Closed-walk bounds for the Γ-matrix Kitaev model on the pendant-spin quartz net, K = (3, 1)

Spins 3/2, each with five anticommuting Hermitian matrices Γ that square to 1, sit on the infinite quartz net with one extra site hanging from every site. Its 3D cell has six sites (A1 to A3, B1 to B3), and A2(−1,−1,0) is A2 shifted by (−1,−1,0) cells. Each cell's nine bonds form two symmetry classes:
class 1, K₁ = 3: A1–A2, A1–A2(−1,−1,0), A1–A3(0,0,1), A1–A3(0,−1,1), A2–A3, A2–A3(1,0,0) (making a connected net)
class 2, K₂ = 1: A1–B1, A2–B2, A3–B3 (to the pendant sites, making dimers)
A site uses a different Γ for each of its bonds in H = Σ K ΓᵢΓⱼ. Bound the ground-state energy per site, e, without assuming a flux sector.

Bounds are rounded outwards (lower ones down, upper ones up). Gaps come from the printed bounds.

Kitaev's mapping turns H into free Majorana fermions with conserved bond signs uᵢⱼ = −uⱼᵢ = ±1. For the best signs, e = −⟨|ε|⟩/2, averaged over the eigenvalues ε of Mᵢⱼ = iKuᵢⱼ. Row sums show |ε| ≤ 13. The moments μₙ = ⟨εⁿ⟩ count closed walks, and odd loops cancel against their reverses. Let w₁, w₂, w₃, w₄, w₅ be the mean product of iu around these loops, from −1 (π flux) to 1:
w₁: A1–A2–A3–A2(−1,0,0)–A1(0,1,0)–A3(0,0,1), three hexagons a cell
w₂: A1–A2–A3(1,0,0)–A1(1,1,−1)–A3(1,1,0)–A2(0,1,0)–A1(0,1,0)–A3(0,0,1), six octagons a cell
w₃: A1–A2–A1(1,1,0)–A2(1,1,0)–A3(1,1,0)–A2(0,1,0)–A1(0,1,0)–A3(0,0,1), six octagons a cell
w₄: A1–A2–A3–A1(0,1,−1)–A3(0,1,0)–A2(0,1,0)–A1(0,1,0)–A3(0,0,1), six octagons a cell
w₅: A1–A2–A3(1,0,0)–A2(1,0,0)–A1(1,0,0)–A2(0,−1,0)–A3(0,−1,0)–A2(−1,−1,0), three octagons a cell
With ΣK² = 37 at A1 and 1 at B1,
  μ₂ = 19
  μ₄ = 1207
  μ₆ = 91531 + 4374w₁
  μ₈ = 7562287 + 979776w₁ + 104976w₂ + 104976w₃ + 104976w₄ + 52488w₅
  μ₁₀ = 658119619 + 153090000w₁ + 29393280w₂ + 29393280w₃ + 29393280w₄ + 14696640w₅ + 5904900v
where −1 ≤ v ≤ 1 averages the 30 further loops a cell that 10 steps can trace.

Cauchy–Schwarz gives e ≥ −√μ₂/2 ≥ −2.1795. An even polynomial that touches t = |ε| from above at 2 and 9 uses more:
  45036 + 13435t² − 188t⁴ + t⁶ − 47916t = (t − 2)²(t − 9)²(139 + 22t + t²) ≥ 0.
Averaging gives 47916⟨|ε|⟩ ≤ 164916 + 4374w₁, which is at most 169290, at w₁ = 1. So e ≥ −855/484 > −1.7666.

For a trial sector, take u = 1 along each bond as listed, but −1 on A1(0,1,0)–A2(0,1,0) and A2(0,1,0)–A3(0,1,0), repeated by (1,2,0), (1,0,0) and (0,0,1). Then w₁ = 1, w₂ = −1, w₃ = −1, w₄ = 1 and w₅ = −1, and this sector has μ₄ = 1207 and μ₆ = 95905. Hölder's inequality gives e ≤ −√(μ₂³/μ₄)/2 ≤ −1.1919, and polynomials under |ε| of degree 8, 12 and 32 give −1.3510, −1.3854 and −1.4195. An uncertified band sum is −1.4607.

Any even polynomial above |ε| on [0, 13] bounds e from below once every loop is given its worst flux. A linear program picks one of each degree, and Sturm's theorem checks it. The last two columns describe the uncertified optimum, and like the gap they use the loop relations.
degree | loop types | e ≥ | with loop relations | relative gap to −1.4195 | touches at t | w₁, w₂, w₃, w₄
2 | 0 | −2.1795 | −2.1795 | 54% | 4.4 | –
4 | 0 | −1.9969 | −1.9969 | 41% | 3.7, 13.0 | –
6 | 1 | −1.7594 | −1.7594 | 24% | 2.3, 9.0 | 1
8 | 5 | −1.7384 | −1.7262 | 22% | 2.1, 8.6, 13.0 | 1, −1, −1, 1
10 | 10 | −1.6560 | −1.6318 | 15% | 1.4, 6.5, 9.9 | 1, −0.81, −0.81, 1
12 | 52 | −1.6560 | −1.6137 | 14% | 1.3, 6.3, 9.7, 13.0 | 0.80, −0.59, −0.59, 0.59
14 | 223 | −1.6560 | −1.5999 | 13% | 1.3, 5.9, 8.6, 9.9 | 0.36, −0.27, −0.27, −0.27
Two loops of type 1 merge into one of type 4, whose sign is their product. That relation requires 2w₁ − w₄ ≤ 1. Without the relations, the optimum at degree 8 has w₁ = 1 and w₄ = −1, which makes the left side 3.

The best lower bound is the table's entry for degree 14 with loop relations, from a separate polynomial that isn't printed. So −1.5999 ≤ e ≤ −1.4195. The 0.1804 between the bounds is too wide for this energy argument to fix the sign of w₁, w₂ or w₃. Only w₁, w₂ and w₃ were tested in this way.